The one-dimensional soft-Coulomb model of [H–He–He–H–H]³⁺

Four electrons on a continuous line repel by w(r) = 1/√(r² + 1), in atomic units. Fixed nuclei of charges 1, 2, 2, 1 and 1 at x = −8, −4, 0, 4 and 8 attract each with v(x) = −1/√((x + 8)² + 1) − 2/√((x + 4)² + 1) − 2/√(x² + 1) − 1/√((x − 4)² + 1) − 1/√((x − 8)² + 1). E is the lowest singlet, and E′ the lowest triplet. Nuclear repulsion is not included.

Bounds, including those on v and orbital energies, are rounded outwards (lower ones down, upper ones up). Gaps come from the printed numbers.

Cutting the line at ±15 with Neumann conditions can only lower E, and v ≥ −0.552 outside. With one, two, three or four electrons out there, their repulsion dropped and the rest bounded as below, the energy is at least −6.238 − 0.552 = −6.790, −4.690 − 2 × 0.552 = −5.794, −2.528 − 3 × 0.552 = −4.184 or −4 × 0.552 = −2.208. So a lower bound for |x| < 15 holds on the whole line, up to −6.790.

At the nuclei, v(−8) = −1 − 2/√17 − 2/√65 − 1/√145 − 1/√257 = −1.879, v(−4) = −1/√17 − 2 − 2/√17 − 1/√65 − 1/√145 = −2.935, v(0) = −1/√65 − 2/√17 − 2 − 1/√17 − 1/√65 = −2.976, v(4) = −1/√145 − 2/√65 − 2/√17 − 1 − 1/√17 = −2.059 and v(8) = −1/√257 − 2/√145 − 2/√65 − 1/√17 − 1 = −1.719. Inside the cuts, orbitals 1 to 6 have energies of at least −2.528, −2.423, −1.915, −1.774, −1.633, −1.481. Dropping w gives E ≥ −2 × 2.528 − 2 × 2.423 = −9.902.

A preliminary trial state gives E ≤ −7.47. Bazley's inequality w ≥ P[P(w + c)⁻¹P]⁻¹P − c holds for any projection P and shift c > 0. If P keeps the orbital products with energy under the cutoff −7.47 + 6c, all others stay at or above −7.47, and a finite matrix gives the bound. Projected singly, the pairs in the orbitals (1,1,2,2), even or odd under exchange, would trade means for harmonic means:
pair | number | ⟨w⟩ | 1/⟨1/(w + 0.05)⟩ − 0.05
(1,1) even | 1 | 0.558 | 0.434
(1,2) odd | 3 | 0.483 − 0.197 ≈ 0.286 | 0.261
(1,2) even | 1 | 0.483 + 0.197 ≈ 0.680 | 0.564
(2,2) even | 1 | 0.539 | 0.386
First order is about −9.902 + 0.558 + 3 × 0.286 + 0.680 + 0.539 ≈ −7.267. The cutoff −7.17 keeps 273 singlets and gives −7.498. The best trial state's main configurations in the first eight orbitals have these uncertified weights.
orbitals | energy | in that matrix's lowest state | in the best trial state
(1,1,2,2) | −2 × 2.528 − 2 × 2.423 = −9.902 | 0.3794 | 0.3649
(1,1,2,4) | −2 × 2.528 − 2.423 − 1.774 = −9.253 | 0.2756 | 0.2809
(1,2,2,3) | −2.528 − 2 × 2.423 − 1.915 = −9.289 | 0.1256 | 0.1227
(1,2,2,4) | −2.528 − 2 × 2.423 − 1.774 = −9.148 | 0.0525 | 0.0529
(1,1,2,3) | −2 × 2.528 − 2.423 − 1.915 = −9.394 | 0.0391 | 0.0405
(1,2,2,5) | −2.528 − 2 × 2.423 − 1.633 = −9.007 | 0.0354 | 0.0359
(1,1,2,6) | −2 × 2.528 − 2.423 − 1.481 = −8.960 | 0.0317 | 0.0327
all others | – | 0.0607 | 0.0695

Rayleigh–Ritz with walls at ±15 gives upper bounds, and gaps are relative to w's effect, 2.42.
c | cutoff | Neumann states | lower | upper | gap | time
0.05 | −7.17 | 273 | −7.498 | −7.484 | 0.58% | 0.13 s
0.2 | −6.27 | 885 | −7.4912 | −7.4865 | 0.19% | 0.55 s
So −7.4912 ≤ E ≤ −7.4865. Removing electrons in turn (the least spin is lowest, by Lieb–Mattis) leaves [H–He–He–H–H]⁴⁺ in [−6.2366, −6.2349], costing 1.2499 to 1.2563, then [H–He–He–H–H]⁵⁺ in [−4.68941, −4.68940], costing 1.54549 to 1.54720, then [H–He–He–H–H]⁶⁺ in [−2.52760, −2.52759], costing 2.16180 to 2.16182.

The same method encloses the other state.
state | bound without w (inside the cuts) | main orbitals and weight | lower | upper | minus E
lowest triplet | −9.394 | (1,1,2,4), 31% | −7.4450 | −7.4407 | [0.0415, 0.0505]

Moving the five nuclei gives:
spacings | nuclear repulsion | that plus E | E′ − E
3, 3, 3, 3 | 9w(3) + 6w(6) + 3w(9) + w(12) = 4.2468 | [−4.2705, −4.2662] | [0.0665, 0.0766]
3.5, 3.5, 3.5, 3.5 | 9w(3.5) + 6w(7) + 3w(10.5) + w(14) = 3.6767 | [−4.2647, −4.2588] | [0.0507, 0.0624]
4, 4, 4, 4 | 9w(4) + 6w(8) + 3w(12) + w(16) = 3.23854 | [−4.2527, −4.2479] | [0.0415, 0.0505]
4.5, 4.5, 4.5, 4.5 | 9w(4.5) + 6w(9) + 3w(13.5) + w(18) = 2.8920 | [−4.2487, −4.2389] | [0.0291, 0.0481]
5.5, 5.5, 5.5, 5.5 | 9w(5.5) + 6w(11) + 3w(16.5) + w(22) = 2.3801 | [−4.251, −4.238] | [0.015, 0.045]